A quadrilateral in the magnetic field B = 5

The vertices are (0, 0), (2, 0), (6, 1) and (3, 2). Bound the lowest eigenvalue λ₁ of the continuum (−i∇ − A)², with curl A = B and hard walls.

Bounds, including that on |A|, are rounded outwards (lower ones down, upper ones up). Percentages come from the printed bounds.

The flux is 5×5.5/2π = 4.38 quanta. Take A = B(0.1x − 0.8y + 0.5, 0.2x − 0.1y − 0.4).

corner | A/B | squared
(0, 0) | (0.5, −0.4) | 0.41
(2, 0) | (0.7, 0) | 0.49
(6, 1) | (0.3, 0.7) | 0.58
(3, 2) | (−0.8, 0) | 0.64

So |A| ≤ 0.8B, and by the triangle inequality no √λₙ moves faster than 0.8 per unit of B. If the bound so carried for level n exceeds Ritz value n − 1, Lehmann–Goerisch restores tight lower bounds below n. Each step thus spends at least one level. At B = 0, where Lehmann–Goerisch starts the chain from Liu's bound on a higher level, 5.6914 ≤ λ₁ ≤ 5.6916. Each row carries one bound to the next field, checks it against the Ritz value below it, and encloses λ₁ there.

at the old B | new B | carried bound | Ritz | λ₁
λ₂₈ ≥ 84.46 | 0.05 | (√84.46 − 0.04)² ≥ 83.72 | λ₂₇ ≤ 80.67 | 5.691 to 5.692
λ₂₇ ≥ 78.71 | 0.1 | (√78.71 − 0.04)² ≥ 78.00 | λ₂₆ ≤ 76.84 | 5.692 to 5.693
λ₂₄ ≥ 72.29 | 0.15 | (√72.29 − 0.04)² ≥ 71.61 | λ₂₃ ≤ 69.72 | 5.692 to 5.693
λ₂₃ ≥ 68.82 | 0.2 | (√68.82 − 0.04)² ≥ 68.15 | λ₂₂ ≤ 67.05 | 5.693 to 5.694
λ₂₁ ≥ 64.53 | 0.25 | (√64.53 − 0.04)² ≥ 63.88 | λ₂₀ ≤ 62.03 | 5.694 to 5.695
λ₂₀ ≥ 61.58 | 0.3 | (√61.58 − 0.04)² ≥ 60.95 | λ₁₉ ≤ 59.61 | 5.696 to 5.697
λ₁₉ ≥ 58.95 | 0.35 | (√58.95 − 0.04)² ≥ 58.33 | λ₁₈ ≤ 56.77 | 5.698 to 5.699
λ₁₈ ≥ 56.33 | 0.5 | (√56.33 − 0.12)² ≥ 54.54 | λ₁₇ ≤ 53.51 | 5.705 to 5.706
λ₁₇ ≥ 53.19 | 0.6 | (√53.19 − 0.08)² ≥ 52.02 | λ₁₆ ≤ 51.35 | 5.711 to 5.712
λ₁₆ ≥ 51.08 | 0.75 | (√51.08 − 0.12)² ≥ 49.37 | λ₁₅ ≤ 48.61 | 5.722 to 5.723
λ₁₅ ≥ 48.33 | 1 | (√48.33 − 0.2)² ≥ 45.58 | λ₁₄ ≤ 45.13 | 5.746 to 5.747
λ₁₄ ≥ 44.78 | 1.2 | (√44.78 − 0.16)² ≥ 42.66 | λ₁₃ ≤ 42.19 | 5.771 to 5.772
λ₁₃ ≥ 42.06 | 1.35 | (√42.06 − 0.12)² ≥ 40.51 | λ₁₂ ≤ 40.27 | 5.792 to 5.793
λ₁₂ ≥ 39.90 | 1.55 | (√39.90 − 0.16)² ≥ 37.90 | λ₁₁ ≤ 37.61 | 5.824 to 5.825
λ₁₁ ≥ 37.33 | 1.85 | (√37.33 − 0.24)² ≥ 34.45 | λ₁₀ ≤ 34.23 | 5.880 to 5.881
λ₁₀ ≥ 34.10 | 2.05 | (√34.10 − 0.16)² ≥ 32.25 | λ₉ ≤ 31.83 | 5.923 to 5.924
λ₉ ≥ 31.74 | 2.45 | (√31.74 − 0.32)² ≥ 28.23 | λ₈ ≤ 28.00 | 6.021 to 6.022
λ₈ ≥ 27.96 | 2.65 | (√27.96 − 0.16)² ≥ 26.29 | λ₇ ≤ 26.13 | 6.076 to 6.078
λ₇ ≥ 26.04 | 3.15 | (√26.04 − 0.4)² ≥ 22.11 | λ₆ ≤ 21.73 | 6.233 to 6.234
λ₆ ≥ 21.71 | 3.25 | (√21.71 − 0.08)² ≥ 20.97 | λ₅ ≤ 20.58 | 6.268 to 6.269
λ₅ ≥ 20.56 | 3.8 | (√20.56 − 0.44)² ≥ 16.76 | λ₄ ≤ 16.49 | 6.475 to 6.476
λ₄ ≥ 16.47 | 4.4 | (√16.47 − 0.48)² ≥ 12.80 | λ₃ ≤ 12.66 | 6.735 to 6.736
λ₃ ≥ 12.64 | 4.95 | (√12.64 − 0.44)² ≥ 9.704 | λ₂ ≤ 9.586 | 7.002 to 7.003
λ₂ ≥ 9.578 | 5 | (√9.578 − 0.04)² ≥ 9.332 | λ₁ ≤ 7.029 | 7.02818 to 7.02840

After 24 steps with 641 quintic functions (6.1 s), 7.02818 ≤ λ₁ ≤ 7.02840, a width of 0.016% of the magnetic shift, which is about 7.02840 − 5.6914 = 1.337. The Landau bound λ₁ ≥ B reaches 71% of λ₁, and the diamagnetic bound, which is the field-free 5.6914, reaches 81%. Uncertified, the field-free state has the position covariance C ≈ [0.259, 0.0504; 0.0504, 0.0881], so its shift B² det C/tr C ≈ 1.46 in the best linear gauge is 1.09 times the true one.